Anisotropic two-photon Rabi model: lowest level of a sector

A doublet (σz = ±1, σ₊ = σ₋† = |↑⟩⟨↓|) couples to an untruncated oscillator a. In units of a's quantum,
H = a†a + 1.5σz + 0.2(a²σ₊ + a†²σ₋) + 0.4(a†²σ₊ + a²σ₋).
Enclose the lowest energy E among the states that H connects to |0,↓⟩ (no quanta).

Bounds are rounded outwards (lower ones down, upper ones up). Gaps, misses and percentage errors come from the printed numbers.

a²σ₊ annihilates |0,↓⟩, and a†²σ₊ and a†²σ₋ alternately generate |0,↓⟩, |2,↑⟩, |4,↓⟩, |6,↑⟩, |8,↓⟩, …. In this chain d(n) = ⟨n|H|n⟩ and β(n) = ⟨n−1|H|n⟩², counting sites from 0.
|4j,↓⟩: d(2j) = 4j − 1.5, β(2j) = 0.04(4j)(4j−1).
|4j+2,↑⟩: d(2j+1) = (4j+2) + 1.5 = 4j + 3.5, β(2j+1) = 0.16(4j+2)(4j+1).
Thus d = −1.5, 3.5, 2.5, 7.5, 6.5, 11.5, 10.5, 15.5, … and β = 0, 0.32, 0.48, 4.8, 2.24, 14.4, 5.28, 29.12, ….

For any weight q > 0, a link can lower the energy by at most qψ(n)² + (β/q)ψ(n−1)², by a completed square. So H ≥ diag R, with R(n) = d(n) − q(n) − β(n+1)/q(n+1) and q(0) = 0. The weights q(2j) = 0.8(4j) and q(2j+1) = 0.8(4j+2) give
R(2j) = 4j − 1.5 − 0.8(4j) − 0.2(4j+1) = −1.7,
R(2j+1) = 4j + 3.5 − 0.8(4j+2) − 0.05(4j+3) = 0.6j + 1.75.
So R = −1.7, 1.75, −1.7, 2.35, −1.7, … and E ≥ R(0) = −1.7.

Now keep sites 0 to 3 exact. For the tail, q(2j) = 0.64(4j) and q(2j+1) = 0.64(4j+2) give
R(2j) = 4j − 1.5 − 0.64(4j) − 0.25(4j+1) = 0.44j − 1.75,
R(2j+1) = 4j + 3.5 − 0.64(4j+2) − 0.0625(4j+3) = 1.19j + 2.0325.
Beyond site 3, R(n) ≥ R(4) = −0.87 ≥ x = −1.5651, so there the pivots of H − x, eliminated inwards by p(n) = d(n) − x − β(n+1)/p(n+1), are at least q(n). From q(4) = 5.12, rounding down:
p(3): 9.0651 − 2.24/5.12 → 8.6276
p(2): 4.0651 − 4.8/8.6276 → 3.5087
p(1): 5.0651 − 0.48/3.5087 → 4.9282
p(0): 0.0651 − 0.32/4.9282 → 0.0001
All are positive, so E ≥ −1.5651. The state ψ = (200, −23, 4, −1) has Σψ² = 40546 and Σdψ² = −60000 + 1851.5 + 40 + 7.5 = −58101, and the links subtract 2(4600√0.32 + 92√0.48 + 4√4.8) ≥ 5349.3, so ⟨H⟩ ≤ (−58101 − 5349.3)/40546 ≤ −1.5648.

The coupling lowers the level by S = d(0) − E ≈ 0.0649. Each row is a separate certificate, whose pivots keep more digits than the worked ones.
last site kept | lower (pivots) | upper (chain cut there) | gap/S | time
1 | −1.5656 | −1.5632 | 0.037 | 3 ms
2 | −1.56538 | −1.56469 | 0.011 | 3 ms
3 | −1.564934 | −1.564919 | 2.3e-4 | 3 ms
4 | −1.5649318 | −1.5649283 | 5.4e-5 | 3 ms
5 | −1.564929776 | −1.564929685 | 1.4e-6 | 3 ms

The bound −1.7 misses by 208% of S, of which 33% is ⟨R⟩ − R(0) and 67% the dropped squares. Uncertified, ⟨a†a⟩ ≈ 0.0282 and ⟨σz⟩ ≈ −0.974.

Second-order perturbation theory about site 0 gives −1.5 − 0.32/5 ≈ −1.564000, which is too high by 1.4% of S. Fourth order adds (0.32/5²)(0.32/5 − 0.48/4) ≈ −0.000717, and the sum, −1.564717, is too high by 0.33% of S. Without the odd links (rotating-wave approximation) the lowest level is the unpaired |0,↓⟩, at −1.5, which is too high by 100% of S.

With the couplings scaled by λ, new round weights, and the miss and S taken from each row's upper bound:
λ | bound from the least R | E | its miss/S
0.25 | −1.51250 | [−1.50401, −1.50400] | 213%
0.5 | −1.5500 | [−1.5161, −1.5160] | 213%
1.5 | −1.950 | [−1.651, −1.650] | 200%